Rydberg blockade on a 25-site patch of the kagome lattice, at detuning Δ = 2

25 atoms sit on a triangular grid of spacing 1 (dots are empty):
 .   .   .   1   2   3
   .   4   .   5   .
 6   7   8   9  10  11
  12   .  13   .  14
15  16  17  18  19  20
   .  21   .  22   .
 .   .   .  23  24  25
A radius of 1.9 blockades 70 pairs. No such pair may be doubly excited. In units of half the Rabi frequency, H = −Σ σˣᵢ − Δk on the allowed configurations, where k counts excited atoms and Δ = 2. Bound the lowest energy E₀.

Bounds, including those on Hψ/ψ, ⟨k⟩ and the cliques' levels, are rounded outwards (lower ones down, upper ones up). Widths come from the printed bounds.

Keeping the blockade only inside the cliques {1,4,9}, {2,3,5}, {6,7,12}, {8,13,17}, {10,11,14}, {15,16,21}, {18,23}, {19,22,24}, {20,25} enlarges the space, which can only lower the energy. Each clique is then a superatom whose drive grows as √size, with lowest level −(2 + √(4 + 4×3))/2 = −3 and −(2 + √(4 + 4×2))/2 > −2.733, so E₀ ≥ −7×3 − 2×2.733 = −26.466.

Off-diagonal elements are ≤ 0, so E₀ ≥ min Hψ/ψ for any ψ > 0 (Barta). The N(k) configurations with k excitations leave at most F(k) atoms free to be excited. Take ψ = 1.06ᵏ. Then Hψ/ψ (last column) is lowest for an excited set that leaves the most free:
k | N | such a set | its free atoms | F | −k/1.06 − 2k − 1.06F ≥
0 | 1 | {} | {1…25} | 25 | −26.5
1 | 25 | {3} | {1,4,6…10,12…25} | 21 | −25.21
2 | 230 | {1,3} | {6,7,8,10,12…25} | 18 | −24.97
3 | 994 | {1,3,6} | {8,10,13,14,16…25} | 14 | −23.68
4 | 2143 | {1,3,6,8} | {10,14,16,18…25} | 11 | −23.44
5 | 2303 | {1,3,6,8,16} | {10,14,18,19,20,22,23,24,25} | 9 | −24.26
6 | 1204 | {1,3,6,8,10,16} | {18,20,22,23,24,25} | 6 | −24.03
7 | 306 | {1,3,6,8,10,16,18} | {20,24,25} | 3 | −23.79
8 | 38 | {1,3,6,8,10,16,18,20} | {24} | 1 | −24.61
9 | 2 | {1,3,6,8,10,16,18,20,24} | {} | 0 | −26.5
So this ψ gives E₀ ≥ −26.50. From above, ψ = 4ᵏ weights the rows by N×16ᵏ, mostly k = 6 (5.0%), k = 7 (20.3%), k = 8 (40.2%) and k = 9 (33.9%). The unrounded weights give ⟨k⟩ ≥ 8.017, so E₀ ≤ −(2 + 2/4)⟨k⟩ ≤ −20.04.

Now let ψ be any function of k. Barta gives E₀ ≥ −24.1 if every ratio r(k) = ψ(k+1)/ψ(k) has F(k)r(k) ≤ 24.1 − 2k − k/r(k−1). Rounding each down:
  r(0) = 24.1/25 → 0.964
  r(1) = (24.1 − 2 − 1/0.964)/21 → 1.002
  r(2) = (24.1 − 4 − 2/1.002)/18 → 1.005
  r(3) = (24.1 − 6 − 3/1.005)/14 → 1.079
  r(4) = (24.1 − 8 − 4/1.079)/11 → 1.126
  r(5) = (24.1 − 10 − 5/1.126)/9 → 1.073
  r(6) = (24.1 − 12 − 6/1.073)/6 → 1.084
  r(7) = (24.1 − 14 − 7/1.084)/3 → 1.214
  r(8) = (24.1 − 16 − 8/1.214)/1 → 1.51
and finally 24.1 − 18 − 9/1.51 ≈ 0.14 ≥ 0. This is a tridiagonal eigenproblem with squared off-diagonals (k+1)F(k) = 25, 42, 54, 56, 55, 54, 42, 24, 9. Rayleigh's upper bound replaces F(k) by its mean (k+1)N(k+1)/N(k), giving 25, 2²×230/25 ≈ 36.8, 3²×994/230 ≈ 38.9, 4²×2143/994 ≈ 34.5, 5²×2303/2143 ≈ 26.9, 6²×1204/2303 ≈ 18.8, 7²×306/1204 ≈ 12.5, 8²×38/306 ≈ 7.95, 9²×2/38 ≈ 4.26.

Or each excited atom brings its own factor:
atoms | neighbours | factor | true occupation ≈
3, 25 | 3: {2,5,11} | 1.19 | 0.43
1, 23 | 1: {2,4,5,9} | 1.19 | 0.43
2, 24 | 2: {1,3,5,10} | 1.19 | 0.42
6, 15 | 6: {4,7,12,15} | 1.19 | 0.42
4, 21 | 4: {1,6,7,8,9} | 0.6 | 0.002
11, 20 | 11: {3,5,10,14,20} | 1.19 | 0.42
7, 16 | 7: {4,6,8,12,13,16} | 1.19 | 0.42
12 | 12: {6,7,8,15,16,17} | 0.6 | 0.0002
14 | 14: {9,10,11,18,19,20} | 0.6 | 0.0003
5, 22 | 5: {1,2,3,8,9,10,11} | 0.6 | 0.0001
8, 17 | 8: {4,5,7,9,12,13,17} | 1.19 | 0.43
10, 19 | 10: {2,5,9,11,13,14,19} | 1.19 | 0.43
9, 18 | 9: {1,4,5,8,10,13,14,18} | 1.19 | 0.42
13 | 13: {7,8,9,10,16,17,18,19} | 0.6 | <0.0001
Of the 7246 configurations, none is worse than the first of these three:
  {4,5,12,13,14,21,22} excited, none free: −14 − 7/0.6 ≥ −25.667
  none excited, all free: −18×1.19 − 7×0.6 ≥ −25.620
  {1,3,6,8,10,16,18,20,24} excited, none free: −18 − 9/1.19 ≥ −25.564
So E₀ ≥ −25.667, against −26.50 with one factor.

Barta's and Rayleigh's bounds, each optimized separately, with parameters counted after symmetry and widths relative to the 3.7697 that driving provably gains below −18:
  ψ(k), from the two tridiagonal eigenvalues (9 parameters): [−24.0923, −20.1038], 106%
  a factor per excited atom (14 parameters, 0.1 s): [−25.5857, −20.8475], 126%
  × a function of k (22 parameters, 0.1 s): [−23.6091, −20.8639], 73%
  × a factor per free atom (36 parameters, 0.7 s): [−22.0377, −21.5844], 12%
  × pair factors at distance 2 in the blockade graph (94 parameters, 8 s): [−21.8491, −21.7235], 3.3%
  eigenvector (all 7246 configurations): [−21.7698, −21.7697]

Elsewhere ψ(k) gives [−5.23, −4.80] at Δ = −4, [−13.58, −10.70] at Δ = 0 and [−180.46, −180.21] at Δ = 20. For large Δ the ends approach −9Δ − 9/Δ and −9Δ − 4.26/Δ.